6 repelling beads joined by 6 springs

Classical beads a to f move in a plane. Each of the springs ab, bc, bd, be, bf, ef has the energy r²/2, and each of the 15 pairs of beads adds −ln r, r being their distance. Springs can cross. Enclose the lowest energy E₀.

Bounds are rounded outwards (lower ones down, upper ones up), the best c down, and energies in other dimensions up. Unless stated otherwise, gaps come from the printed bounds.

For any w > 0, −ln r ≥ m(w) − wr²/2 with m = (1 + ln w)/2, and equality at w = 1/r². Giving each pair a weight w leaves Σ m(w) plus a quadratic form in the positions, with the matrix Ω = L − L(w), where L is the springs' graph Laplacian and L(w) that of the weights. So Ω ⪰ 0 proves E₀ ≥ Σ m(w).

Equal weights. The degrees are 1, 5, 1, 1, 2, 2, and det(λ − L) = λ(λ − 1)³(λ − 3)(λ − 6). Its lowest nonzero root, 1, must cover the eigenvalue 6w of L(w), so w = 0.1666 (rounded down) and E₀ ≥ −5.95.

Paths. There are 6, 9 pairs at graph distances D = 1, 2. Try w = c/D². By Cauchy–Schwarz a pair's r² is at most D times the sum of r² along a shortest path, so it loads each spring there by c/D, shared equally among such paths. The loads, divided by c, are
ab bc bd: 1 + 4/2 = 3
be bf: 1 + 3/2 = 2.5
ef: 1
Loads up to 1 keep Ω ⪰ 0, so c ≈ 0.3333. The unrounded c gives m ≈ −0.0493, −0.7425 and E₀ ≥ −6.98. Testing Ω directly allows c = 0.4444, for −4.83.

Free weights. E is convex in the Gram matrix of the beads, so its minimum in 5 dimensions is easy to find, and its unrounded distances give the best w, here rounded down.
pairs | D | r | w | m | r in 2D
ab bc bd | 1 | 1.755 | 0.324 | −0.0635 | 1.74–1.76
be bf | 1 | 1.558 | 0.412 | 0.0566 | 1.57
ef | 1 | 0.950 | 1.1 | 0.5477 | 0.90
ac ad cd | 2 | 2.649 | 0.142 | −0.4760 | 2.13–3.40
ae af ce cf de df | 2 | 2.840 | 0.124 | −0.5437 | 2.33–3.28
Ω has the diagonal 0.144, 3.204, 0.144, 0.144, 0.116, 0.116, and exact elimination finds only the positive pivots 0.144, 0.03, 0.001, 0.0003, 0.008. So E₀ ≥ −4.22. Weights of 14 digits (0.01 s) give −4.21, and with the best of 150 descents in 2D,
−4.21 ≤ E₀ ≤ −3.93.

Relative to the spring energy, which the virial theorem fixes at 7.5, the gap is 27% with equal weights, 41% with paths, 12% with the best c and 3.7% with free weights. The relaxed optimum spans 4 dimensions (numerically), with Σx² = 6.60, 3.51, 3.51, 0.451 along its principal axes. The trial has Σx² = 7.97, 6.19. Of the gap, from unrounded values, under 0.1% is the quadratic form Ω, and the tangents lose over 99.9%, led by the rows of ac (56.7%) and ae (42.3%). The best energies found in 1D (−1.27) and in 3D (−4.18) obey the same bound.